Band minimum with Rashba spin–orbit coupling, in a rectangular lattice with plane group p2gg

A spin-½ particle in the infinite plane has H = p² + 0.8 p₁σy − 0.8 p₂σx + V, where p₁ and p₂ are the components of −i∇ along ∇x and across it (on the side of ∇y), and

V = 0.4 C₁ + 0.3 C₂ + 0.2 C₃
C₁ = cos x cos y
C₂ = cos 2y
C₃ = sin x sin 2y

The coordinates are the phases bᵢ·r of the cell's reciprocal basis, so ∇² = ∂x² + 0.5∂y², with energies in units of ħ²b₁²/2m. Reciprocal vectors G = (h, j) have integer entries, and |G|² = h² + 0.5j². Bound its least energy E₁ over all Bloch vectors.

Bounds are rounded outwards (lower ones down, upper ones up), and squared distances are rounded up. Percentages come from the printed numbers.

Term by term V ≥ −(0.4×1 + 0.3×1 + 0.2×1) = −0.9, and subdividing the cell proves V ≥ v = −0.422. First bound E₀, the least energy of p² + V, whose eigenfunction is positive and so fully symmetric.

function | t = p² | mean square
f₁ = 1 | 0 | 1
f₂ = cos x cos y | 1.5 | 1/4
f₃ = cos 2y | 2 | 1/2
f₄ = sin x sin 2y | 3 | 1/4
f₅ = cos 2x | 4 | 1/2
f₆ = sin 2x sin y | 4.5 | 1/4
f₇ = cos x cos 3y | 5.5 | 1/4
f₈ = cos 2x cos 2y | 6 | 1/4
f₉ = sin 2x sin 3y | 8.5 | 1/4

C₁f₁ = f₂
C₂f₁ = f₃
C₃f₁ = f₄
Vf₁ = 0.4 f₂ + 0.3 f₃ + 0.2 f₄
C₁f₂ = (1/4) f₁ + (1/4) f₃ + (1/4) f₅ + (1/4) f₈
C₂f₂ = (1/2) f₂ + (1/2) f₇
C₃f₂ = (1/4) f₆ + (1/4) f₉
Vf₂ = 0.1 f₁ + 0.15 f₂ + 0.1 f₃ + 0.1 f₅ + 0.05 f₆ + 0.15 f₇ + 0.1 f₈ + 0.05 f₉

Orthogonal to f₁ and f₂, p² + V ≥ t + v ≥ 2 − 0.422 = 1.578. So E = −0.052 is a lower bound if the Schur complement of p² + V − E on f₁ and f₂ is nonnegative. Each other function lowers that by at most the product of its couplings over t + v − E, which leaves [[a, b], [b, c]], with
a = 0.052 − 0.045/1.63 − 0.01/2.63 ≥ 0.0205
c = 0.4255 − 0.005/1.63 − 0.005/3.63 − 0.000625/4.13 − 0.005625/5.13 − 0.0025/5.63 − 0.000625/8.13 ≥ 0.4192
|b| = |0.1 − 0.015/1.63| ≤ 0.0908
As a > 0 and ac ≥ b², E₀ ≥ −0.052. From above, f₁ + u f₂ has energy (0.2 u + 0.4125 u²)/(1 + 0.25 u²), and u = −0.24 gives E₀ ≤ −0.023. More functions give −0.0460 ≤ E₀ ≤ −0.0459.

Without V the least energy is min [p² − 0.8 |p|] = −0.16, so E₁ ≥ −0.582. Multiplying the minimizing spinor plane wave by that eigenfunction gives E₁ ≤ E₀ − 0.16 ≤ −0.205. Completing squares, H = (p₁ + 0.4σy)² + (p₂ − 0.4σx)² − 0.32 + V. A gauge field, even a matrix one, can't bring the kinetic energy below that of the spinor's modulus, so this diamagnetic inequality gives E₁ ≥ E₀ − 0.32 ≥ −0.366. Or give a share s of p² to the spin terms and the rest to V, and add the two parts' least energies. These rows include the best of s = 0.1, 0.2, …, 0.9:

s | spin part ≥ | lattice part ≥ | E₁ ≥
0.5 | −0.320 | −0.081 | −0.401
0.7 | −0.229 | −0.115 | −0.344
0.9 | −0.178 | −0.197 | −0.375

V's symmetries, with the spin turned to match, and time reversal leave 1/4 of the zone, a quadrilateral with corners Γ = (0, 0), Y = (0, 1/2), X = (1/2, 0) and S = (1/2, 1/2). Keep 86 spinor waves, and use H ≥ p² − 0.8 |p| − 0.422 on the rest, with |p| ≥ |G| − max |k|, in a Schur complement at energy 0.4, to get a lower matrix. Cut the domain into cells, and let μ be the lower matrix's least eigenvalue at k, which is at most the lowest band there. For any point c, μ − |k − c|² is concave in k, so its least value at the corners bounds the whole cell. With rounded entries, eight triangles give E₁ ≥ −0.236:

corners | μ there | c | squared distance to c | least difference
Γ, Y, (1/4, 1/4) | −0.132, −0.211, −0.207 | (0.12, 0.38) | 0.087, 0.022, 0.026 | −0.233
Γ, (1/4, 0), (1/4, 1/4) | −0.132, −0.195, −0.207 | (0.25, 0.17) | 0.077, 0.015, 0.004 | −0.211
(1/4, 0), (3/8, 1/8), (1/4, 1/4) | −0.195, −0.218, −0.207 | (0.34, 0.16) | 0.021, 0.002, 0.013 | −0.220
(1/4, 0), X, (3/8, 1/8) | −0.195, −0.214, −0.218 | (0.41, 0.05) | 0.027, 0.010, 0.005 | −0.224
(1/4, 1/4), Y, (1/4, 1/2) | −0.207, −0.211, −0.215 | (0.13, 0.41) | 0.028, 0.021, 0.019 | −0.235
(1/4, 1/4), (1/4, 1/2), S | −0.207, −0.215, −0.174 | (0.29, 0.41) | 0.015, 0.006, 0.049 | −0.223
(1/4, 1/4), X, (1/2, 1/4) | −0.207, −0.214, −0.205 | (0.38, 0.12) | 0.026, 0.022, 0.023 | −0.236
(1/4, 1/4), (1/2, 1/4), S | −0.207, −0.205, −0.174 | (0.37, 0.25) | 0.015, 0.017, 0.049 | −0.223

Ritz's value at about (0.416, 0), found by the bisection below, gives E₁ ≤ −0.218798. The slack is the distance to the best upper bound, as a share of E₀ − E₁ ≈ 0.173. Now bisect the worst cell repeatedly, each half keeping its parent's bound if that is better. Here the corner values and distances aren't rounded.

method | E₁ ≥ | slack | time
diamagnetic | −0.366 | 85% | –
sharing, s = 0.7 | −0.344 | 72% | –
two triangles | −0.261 | 24% | 17 ms
eight triangles | −0.234 | 8.8% | 0.1 s
30 triangles | −0.21916 | 0.21% | 0.4 s
120 triangles | −0.218801 | 0.0017% | 1.5 s

So −0.218801 ≤ E₁ ≤ −0.218798. At Γ the band is at least −0.132, so the minimum isn't there. The spin terms gain between 1.07 and 1.09 times what they do without V. At other couplings:

spin–orbit terms times | E₀ − E₁ | without V | a near-best k
0.5 | [0.042, 0.043] | 0.040 | (0.20, 0)
1 | [0.172, 0.173] | 0.160 | (0.42, 0)
1.5 | [0.427, 0.428] | 0.360 | (0.33, 0)